The mixture A₄B₂C₂ in a three-dimensional trap, with Gaussian forces

Four bosons A of mass 1, two bosons B of mass 6 and two bosons C of mass 6 move in ℝ³, each with p²/2m + ½mx² (ħ = ω = 1). A pair at distance r has V = 0.2 exp(−r²/2.25) for AA, V = 0.8 exp(−r²/2.25) for AB, V = −0.6 exp(−r²/2.25) for AC, V = 0 for BB, V = −0.4 exp(−r²/2.25) for BC and V = 0.2 exp(−r²/2.25) for CC. E is the ground-state energy.

Bounds, including those on the pairs' levels, are rounded outwards (lower ones down, upper ones up). The gap and percentages come from the printed numbers.

The total mass is 4 + 12 + 12 = 28. Post's identity makes H − 3/2 a sum of pair terms ½wp² + ½kr² + V, with k = mm′/28 and w = (m + m′)²/(28mm′). Bazley's projection certifies their levels.
pair | number | k | w | √(wk) | first order | level ≥
AA | 6 | 1/28 | 1/7 | 0.07143 | 0.1071 + 0.0770 | 0.1683
AB | 8 | 3/14 | 7/24 | 0.2500 | 0.3750 + 0.4275 | 0.7244
AC | 8 | 3/14 | 7/24 | 0.2500 | 0.3750 − 0.3206 | 0.0208
BB | 1 | 9/7 | 1/7 | 0.42857 | 0.6429 + 0 | 0.6428
BC | 4 | 9/7 | 1/7 | 0.4286 | 0.6429 − 0.3251 | 0.3148
CC | 1 | 9/7 | 1/7 | 0.4286 | 0.6429 + 0.1626 | 0.8046
So E ≥ 1.5 + 6 × 0.1683 + 8 × 0.7244 + 8 × 0.0208 + 0.6428 + 4 × 0.3148 + 0.8046 = 11.1780.

The internal kinetic energy of A₄, B₂ and C₂ can be reshared, since any normalized mix of pᵢ − P/N, pⱼ − P′/N′ and two species' relative momentum is conjugate to r, with P and P′ their total momenta. A share s from N bosons of total mass M gives like pairs w = 4s/M, and n unlike pairs √w = Σ√(s(N − 1)²/Mn) + √((M + M′)²/28MM′n). A gives 0.048 (was 1/7) to AA, 0.117 (was 3/7) to AB and 0.835 (was 3/7) to AC; B gives 0.039 (was 1/7) to AB, 0.437 (was 3/7) to BB and 0.524 (was 3/7) to BC; C gives 0.235 (was 1/7) to AC, 0.437 (was 3/7) to BC and 0.328 (was 3/7) to CC (0.90 s to optimize).
pair | w, rounded down | √(wk) | first order | level ≥
AA | 0.048 × 1 ≥ 0.048000 | 0.04140 | 0.0621 + 0.1072 | 0.1398
AB | [√(0.117 × 9/32) + √(0.039 × 1/96) + √(1/42)]² ≥ 0.12663 | 0.1647 | 0.2471 + 0.5148 | 0.6522
AC | [√(0.835 × 9/32) + √(0.235 × 1/96) + √(1/42)]² ≥ 0.47387 | 0.31866 | 0.4780 − 0.2803 | 0.1678
BB | 0.437 × 1/3 ≥ 0.14566 | 0.43276 | 0.6491 + 0 | 0.6491
BC | [√(0.524 × 1/48) + √(0.437 × 1/48) + √(1/28)]² ≥ 0.15122 | 0.4409 | 0.6614 − 0.3233 | 0.3351
CC | 0.328 × 1/3 ≥ 0.10933 | 0.3749 | 0.5624 + 0.1666 | 0.7282
Now E ≥ 1.5 + 6 × 0.1398 + 8 × 0.6522 + 8 × 0.1678 + 0.6491 + 4 × 0.3351 + 0.7282 = 11.6165.

From above take exp(−½Σar²), with a = 0.022 for AA, 0.099 for AB, 0.3 for AC, 1.3 for BB, 1.4 for BC and 1.2 for CC. A pair has ⟨r²⟩ = (3/2)R and ⟨exp(−r²/2.25)⟩ = (1 + R/2.25)^(−3/2), where R is its resistance in a network of conductances a. Modes within A have stiffness 4 × 0.022 + 2 × 0.099 + 2 × 0.3 = 0.886, within B have stiffness 4 × 0.099 + 2 × 1.3 + 2 × 1.4 = 5.796 and within C have stiffness 4 × 0.3 + 2 × 1.4 + 2 × 1.2 = 6.4. Energies are rounded up.
pair | R | (3/4)a(1/m + 1/m′) | (3/4)kR | ⟨V⟩ | all such pairs
AA | 2/0.886 ≈ 2.257 | 0.0330 | 0.0605 | 0.0706 | 0.9846
AB | (3/4)/0.886 + (1/2)/5.796 + 1/2.472 ≈ 1.3373 | 0.0867 | 0.2150 | 0.3974 | 5.5928
AC | (3/4)/0.886 + (1/2)/6.4 + 1/3.094 ≈ 1.248 | 0.2625 | 0.2006 | −0.3095 | 1.2288
BB | 2/5.796 ≈ 0.3451 | 0.3250 | 0.3328 | 0 | 0.6578
BC | (1/2)/5.796 + (1/2)/6.4 + 1/6.195 ≈ 0.3258 | 0.3500 | 0.3142 | −0.3265 | 1.3508
CC | 2/6.4 ≈ 0.3125 | 0.3000 | 0.3014 | 0.1646 | 0.7660
With the centre of mass, E ≤ 12.0808.

So 11.6165 ≤ E ≤ 12.0808. The gap 0.4643 is 6.1% of the trial state's Σ|⟨V⟩| = 7.55, and resharing closed 49% of Post's. Gaussians of the unrounded widths overshoot the reshared levels by totals of 0.0435 for AA, 0.2497 for AB, 0.0649 for AC, 0.0003 for BB, 0.0029 for BC and 0.0002 for CC, leaving 0.1028 for the trial state's extra kinetic energy and rounding. Whether E is above the free 12 stays open.

Changing only AB gives:
V for AB | A's share to AB | Post | reshared | upper
−0.8 exp(−r²/2.25) | 0.532 | 4.508 | 4.725 | 4.868
0.4 exp(−r²/2.25) | 0.185 | 9.942 | 10.258 | 10.431
1.6 exp(−r²/2.25) | 0.15 | 12.809 | 13.220 | 15.024